Delsarte–Yudin bounds for 176 particles on the sphere S²¹ with the Riesz repulsion 1/r⁶

N = 176 classical particles lie on the unit sphere in ℝ²², and r is the chord between two. The energy E sums 1/r⁶ over all 15400 pairs, and E₀ is its minimum.

Bounds are rounded outwards (lower ones down, upper ones up). Gaps come from the printed bounds.

With t = x·y = 1 − r²/2, a pair has f(t) = 1/(2 − 2t)³. The zonal polynomials of S²¹ are P₁ = t, P₂ = (22t² − 1)/21, P₃ = (8t³ − t)/7, P₄ = (208t⁴ − 48t² + 1)/161, … By the addition theorem, each structure factor S_k = 1 + (1/88) Σ_pairs P_k(t) is a sum of squares. For h = Σ c_k P_k,
E = 15488 c₀ − 88 h(1) + Σ_pairs (f − h) + 88 Σ_(k≥1) c_k S_k,
so E₀ ≥ 15488 c₀ − 88 h(1) if h ≤ f and c₁, c₂, … ≥ 0.

Where should h touch f? The uniform moments are ⟨t^j⟩ = 0, 1/22, 0, 1/176, … If S₁ to S_m vanished, a particle's 175 partners would have Σ t^j = 176⟨t^j⟩ − 1 = −1, 7, −1, 0, … up to j = m. Rule m, the Gauss or Radau quadrature for these sums, puts w partners at each root t of a polynomial. As f's derivatives are nonnegative, its Hermite interpolant there is an h ≤ f. Each has c_k ≥ 0, and proves E₀ ≥ 88 Σ w f. The last column is the rule's own 1 + Σ w P_(m+1)(t), which no real configuration can make negative. All entries are calculated from the unrounded t and w.
m | polynomial | t (w) | f(t) | lower bound | S_(m+1)
1 | 175t + 1 | −0.006 (175) | 0.1229 | 1892 | −7.3
2 | (t + 1)(29t − 1) | −1 (6.8), 1/29 (168.2) | 0.01563, 0.1389 | 2064 | −6.6
3 | 51t² + 7t − 2 | −0.278 (61.23), 0.141 (113.77) | 0.05986, 0.1972 | 2296.5 | 0.53
At m = 4 the rule needs w = −0.67 at t = −1. Rule 3 has S₅ = 1.4, S₆ = 1.1, S₇ = 0.89, S₈ = 0.97, S₉ = 1.0, and nothing negative up to k = 16, so by duality those degrees add nothing.

For an explicit h of degree 3, round the nodes to −0.3, −0.3, 0.15, 0.15 (doubled where h is tangent). Calculated unrounded and shown to 5 decimals, f's divided differences are
order 0: 0.0569, 0.0569, 0.20354, 0.20354
order 1: 0.1313, 0.32588, 0.71838
order 2: 0.4324, 0.87223
order 3: 0.97739
h = 0.0569 + 0.1313(t + 0.3) + 0.4324(t + 0.3)² + 0.97739(t + 0.3)²(t − 0.15)
= 0.12201 + 0.39074t + 0.87223t² + 0.97739t³
= 0.16165 + 0.51291 P₁ + 0.83258 P₂ + 0.85521 P₃.
Here f − h = (t + 0.3)²(t − 0.15)² f⁽⁴⁾(ξ)/24 ≥ 0, h(1) = 2.3624 and E₀ ≥ 2295.

The best of 117 numerical descents has, numerically, 176 inequivalent sites, with t from −0.502 to 0.270. Its verified energy gives 2296.5 ≤ E₀ ≤ 2316.9. Random positions average 2717.6, so the correlation energy (the amount that the upper bound saves) is 400.7. Relative to the correlation energy, the gap is 106% at degree 1, 63% at 2 and 5.1% at 3.

Of the remaining gap of 20.4, Σ (f − h) supplies 93.1% (all shares are uncertified, and from unrounded values). Here the trial's pairs are assigned to the relaxed optimum's nearest shell in t:
r | partners, relaxed | partners, trial | share of gap
1.311 | 114 | 114.64 | 59.4%
1.599 | 61.2 | 60.36 | 33.7%
The S_k supply 6.9%. Forbidding P_k at degree 3 adds the last column to the relative gap. A 0 means zero within the solvers' tolerance.
k | c_k | relaxed S_k | trial S_k | share of gap | loss
1 | 0.512 | 0 | 9.5×10⁻⁷ | under 0.1% | 387%
2 | 0.819 | 0 | 0.00089 | 0.3% | 101%
3 | 0.866 | 0 | 0.018 | 6.6% | 58%

No slack term can exceed the gap, so a ground state has every r ≥ 0.59 (by interval bounds on the last f − h; the trial's least is 1.208) and S₁ ≤ 20.4/(88c₁) ≤ 0.46, or |Σx| ≤ 9.0.